A sum of squares for a p-wave superconductor on a triangle

The c are fermion operators, and n = c†c. The number of particles is free. Enclose the lowest eigenvalue E₀ of
  (a) H = 2n₁ + 2n₂ + 2n₃ + (c₂c₁ + c₃c₁ + c₃c₂ − c†₁c₂ − c†₁c₃ − c†₂c₃ + h.c.)
  (b) H = (c₂c₁ + c₃c₁ + c₃c₂ − c†₁c₂ − c†₁c₃ − c†₂c₃ + h.c.)

Bounds are rounded outwards (lower ones down, upper ones up). Unless stated otherwise, percentages come from the rounded numbers as printed.

(a) The aim is to write the energy as a constant plus squares A†A, whose means cannot be negative. H is unchanged by complex conjugation. Average the ground state over the group that this generates, and write ≃ between operators that then have equal means. Then H ≃ 2n₁ + 2n₂ + 2n₃ + 2c₂c₁ + 2c₃c₁ + 2c₃c₂ − 2c†₁c₂ − 2c†₁c₃ − 2c†₂c₃. Take
  A₁ = 2c₁ + 4c₂ − 7c₃ + c†₁ + 2c†₂ + 2c†₃
    A₁†A₁ = 9 + 3n₁ + 12n₂ + 45n₃ + (11c₃c₁ + 22c₃c₂ + 6c†₁c₂ − 16c†₁c₃ − 32c†₂c₃ + h.c.) ≃ 9 + 3n₁ + 12n₂ + 45n₃ + 22c₃c₁ + 44c₃c₂ + 12c†₁c₂ − 32c†₁c₃ − 64c†₂c₃
  A₂ = 5c₁ − 7c₂ − 2c₃ + 2c†₁ + c†₂
    A₂†A₂ = 5 + 21n₁ + 48n₂ + 4n₃ + (19c₂c₁ + 4c₃c₁ + 2c₃c₂ − 37c†₁c₂ − 10c†₁c₃ + 14c†₂c₃ + h.c.) ≃ 5 + 21n₁ + 48n₂ + 4n₃ + 38c₂c₁ + 8c₃c₁ + 4c₃c₂ − 74c†₁c₂ − 20c†₁c₃ + 28c†₂c₃
  A₃ = 3c₁ + c†₂ + c†₃
    A₃†A₃ = 2 + 9n₁ − n₂ − n₃ + (3c₂c₁ + 3c₃c₁ − c†₂c₃ + h.c.) ≃ 2 + 9n₁ − n₂ − n₃ + 6c₂c₁ + 6c₃c₁ − 2c†₂c₃
Let W = 5A₁†A₁ + 4A₂†A₂ + 15A₃†A₃, and compare it with the energy term by term:
operator | coefficient in W | in 120H
c†₁c₂ | 5·12 + 4·(−74) = −236 | −240
c†₁c₃ | 5·(−32) + 4·(−20) = −240 | −240
c†₂c₃ | 5·(−64) + 4·28 + 15·(−2) = −238 | −240
c₂c₁ | 4·38 + 15·6 = 242 | 240
c₃c₁ | 5·22 + 4·8 + 15·6 = 232 | 240
c₃c₂ | 5·44 + 4·4 = 236 | 240
n₁ | 5·3 + 4·21 + 15·9 = 234 | 240
n₂ | 5·12 + 4·48 + 15·(−1) = 237 | 240
n₃ | 5·45 + 4·4 + 15·(−1) = 226 | 240
1 | 5·9 + 4·5 + 15·2 = 95 | 0
So 120H ≃ W − 95 + 6n₁ + 3n₂ + 14n₃ − 2c₂c₁ + 8c₃c₁ + 4c₃c₂ − 4c†₁c₂ − 2c†₂c₃. As ⟨W⟩ ≥ 0 and products of n's have means in [0, 1] and the other terms in [−½, ½], E₀ ≥ (−95 − 1 − 4 − 2 − 2 − 1)/120 = −7/8 = −0.875.

For an upper bound, take the state (unnormalized; a ket lists its sites' occupations, and its own creation operators stand in the order of those sites):
  4|000⟩ − |110⟩ − |101⟩ − |011⟩ on sites 1, 2 and 3, with ⟨c†₁c₂⟩ = ⟨c†₂c₃⟩ = 1/19, ⟨c†₁c₃⟩ = −1/19, ⟨c₂c₁⟩ = ⟨c₃c₁⟩ = ⟨c₃c₂⟩ = −4/19, ⟨n₁⟩ = ⟨n₂⟩ = ⟨n₃⟩ = 2/19
This gives −4·(1/19) − 2·(−1/19) = −2/19 from the hopping, 6·(−4/19) = −24/19 from the pairing and 6·(2/19) = 12/19 from the site terms. So ⟨H⟩ = −14/19 ≤ −0.7368.

Hence −0.875 ≤ E₀ ≤ −0.7368, a gap of 10% of the energy that the trial state gains by hopping and pairing (1.368). Numerically (uncertified) E₀ ≈ −0.7588, so the lower bound has 84% of the slack. Of the unrounded lower bound's slack in the ground state, in shares rounded to add up, the squares in turn hold 9%, 10%, 10%, and the leftover terms 71%.

(b) Average as before. Then H ≃ 2c₂c₁ + 2c₃c₁ + 2c₃c₂ − 2c†₁c₂ − 2c†₁c₃ − 2c†₂c₃. Take
  A₁ = 3c₁ − 3c₃ + 3c†₁ + 4c†₂ + 3c†₃
    A₁†A₁ = 34 − 16n₂ + (12c₂c₁ + 18c₃c₁ + 12c₃c₂ − 12c†₁c₂ − 18c†₁c₃ − 12c†₂c₃ + h.c.) ≃ 34 − 16n₂ + 24c₂c₁ + 36c₃c₁ + 24c₃c₂ − 24c†₁c₂ − 36c†₁c₃ − 24c†₂c₃
  A₂ = c₁ − 4c₂ + c₃ + c†₁ − c†₃
    A₂†A₂ = 2 + 16n₂ + (4c₂c₁ − 2c₃c₁ + 4c₃c₂ − 4c†₁c₂ + 2c†₁c₃ − 4c†₂c₃ + h.c.) ≃ 2 + 16n₂ + 8c₂c₁ − 4c₃c₁ + 8c₃c₂ − 8c†₁c₂ + 4c†₁c₃ − 8c†₂c₃
Let W = A₁†A₁ + A₂†A₂:
operator | in W | in 16H
c†₁c₂ | −24 − 8 = −32 | −32
c†₁c₃ | −36 + 4 = −32 | −32
c†₂c₃ | −24 − 8 = −32 | −32
c₂c₁ | 24 + 8 = 32 | 32
c₃c₁ | 36 − 4 = 32 | 32
c₃c₂ | 24 + 8 = 32 | 32
n₂ | −16 + 16 = 0 | 0
1 | 34 + 2 = 36 | 0
So 16H ≃ W − 36. As ⟨W⟩ ≥ 0, E₀ ≥ −9/4 = −2.25.

For an upper bound, take the state:
  3|100⟩ + 2|010⟩ + 3|001⟩ − 2|111⟩ on sites 1, 2 and 3, with ⟨c†₁c₂⟩ = ⟨c†₂c₃⟩ = 3/13, ⟨c†₁c₃⟩ = 9/26, ⟨c₂c₁⟩ = ⟨c₃c₂⟩ = −3/13, ⟨c₃c₁⟩ = 2/13
This gives −4·(3/13) − 2·(9/26) = −21/13 from the hopping and 4·(−3/13) + 2·(2/13) = −8/13 from the pairing. So ⟨H⟩ = −29/13 ≤ −2.2307.

Hence −2.25 ≤ E₀ ≤ −2.2307, a gap of 0.87% of the energy that the trial state gains by hopping and pairing (2.231). Numerically E₀ ≈ −2.2361, so the lower bound has 72% of the slack. The squares hold 28%, 72%.